55 electrons in a three-dimensional parabolic dot

N = 55 electrons have H = Σ½(pᵢ² + rᵢ²) + ΣV(rᵢⱼ) on ℝ³, in oscillator units, with V = 1/r for each of 1485 pair distances r. This is Hooke's atom with ω = 1 in atomic units. E is the ground-state energy.

Bounds are rounded outwards (lower ones down, upper ones up). Gaps come from the printed numbers.

Filling shells gives 2 × 1.5 + 6 × 2.5 + 12 × 3.5 + 20 × 4.5 + 15 × 5.5 = 232.5 for V = 0, of which 231 is internal. Keeping fractions x of the internal kinetic energy and y of the trap leaves 231√(xy).

Tangent: convexity in r² gives 1/r ≥ 3/(2 × 4.15) − r²/(2 × 4.15³). Over 1485 pairs that uses 55 × 1/4.15³ = 0.76952 of the trap, so E ≥ 1.5 + 231√0.23048 + 2227.5/4.15, at least 649.14.

Pairs: give them 0.2 of the kinetic energy and 0.81 of the trap, as 0.4p²/55 + 0.81r²/110 + 1/r each. Its levels are certified to be at least 0.3804 if even and 0.3813 if odd, and the Young diagram [2²⁷,1] allows the most even pairs, (1485 − 702)/2 = 391.5. So E ≥ 1.5 + 231√(0.8 × 0.19) + 391.5 × 0.3804 + 1093.5 × 0.3813 ≥ 657.43. Giving them everything, as Hall and Post do, yields 640.28.

Onsager: centre a countercharge 55 on the centre of mass, ρ = 0, filling a ball of radius 4.1. Its potential is at least 82.5(1 − ρ²/50.43)/4.1, and its self-energy is 1815/4.1. Spreading each electron in a ball of radius 4.1/∛55 costs at most 0.9∛55/4.1. As field energy is positive, ΣV + 0.79802 × ½Σρᵢ² ≥ 1 × (664.024 − 45.914) up to rounding, so E ≥ 1.5 + 231√0.20198 + 618.110, at least 723.42.

From above, average the C(30, 15) determinants of least quanta at internal frequency Ω. By relative quanta q, with 1/r in units of √(Ω/2π):
q | pairs | ⟨1/r⟩ | product
0 | 291745/3712 | 2 | 157.190
1 | 23175/58 | 4/3 | 532.759
2 | 72255/464 | 7/6 | 181.676
3 | 400935/928 | 1 | 432.042
4 | 209415/1856 | 11/12 | 103.429
5 | 102375/464 | 5/6 | 183.863
6 | 18025/464 | 25/32 | 30.349
7 | 40635/928 | 35/48 | 31.929
8 | 11025/3712 | 133/192 | 2.057
The sum is 1655.294, so the energy is 1.5 + 115.5(Ω + 1/Ω) + 660.367√Ω, and Ω = 0.43 gives E ≤ 752.81.

Relative to the shift 752.81 − 232.5, the gaps are 20% for the tangent, 18% for pairs and 5.6% for Onsager, so 723.42 ≤ E ≤ 752.81.

For other N:
N | free | tangent point | tangent bound | radius | Onsager | Ω | upper
27 | 91.5 | 3.45 | 206.77 | 3.4 | 223.38 | 0.52 | 235.89
54 | 227 | 4.15 | 630.22 | 4.1 | 701.71 | 0.43 | 730.57
56 | 238 | 4.2 | 668.35 | 4.1 | 745.26 | 0.43 | 775.30
110 | 575 | 5.1 | 2001.72 | 5 | 2283.29 | 0.35 | 2349.58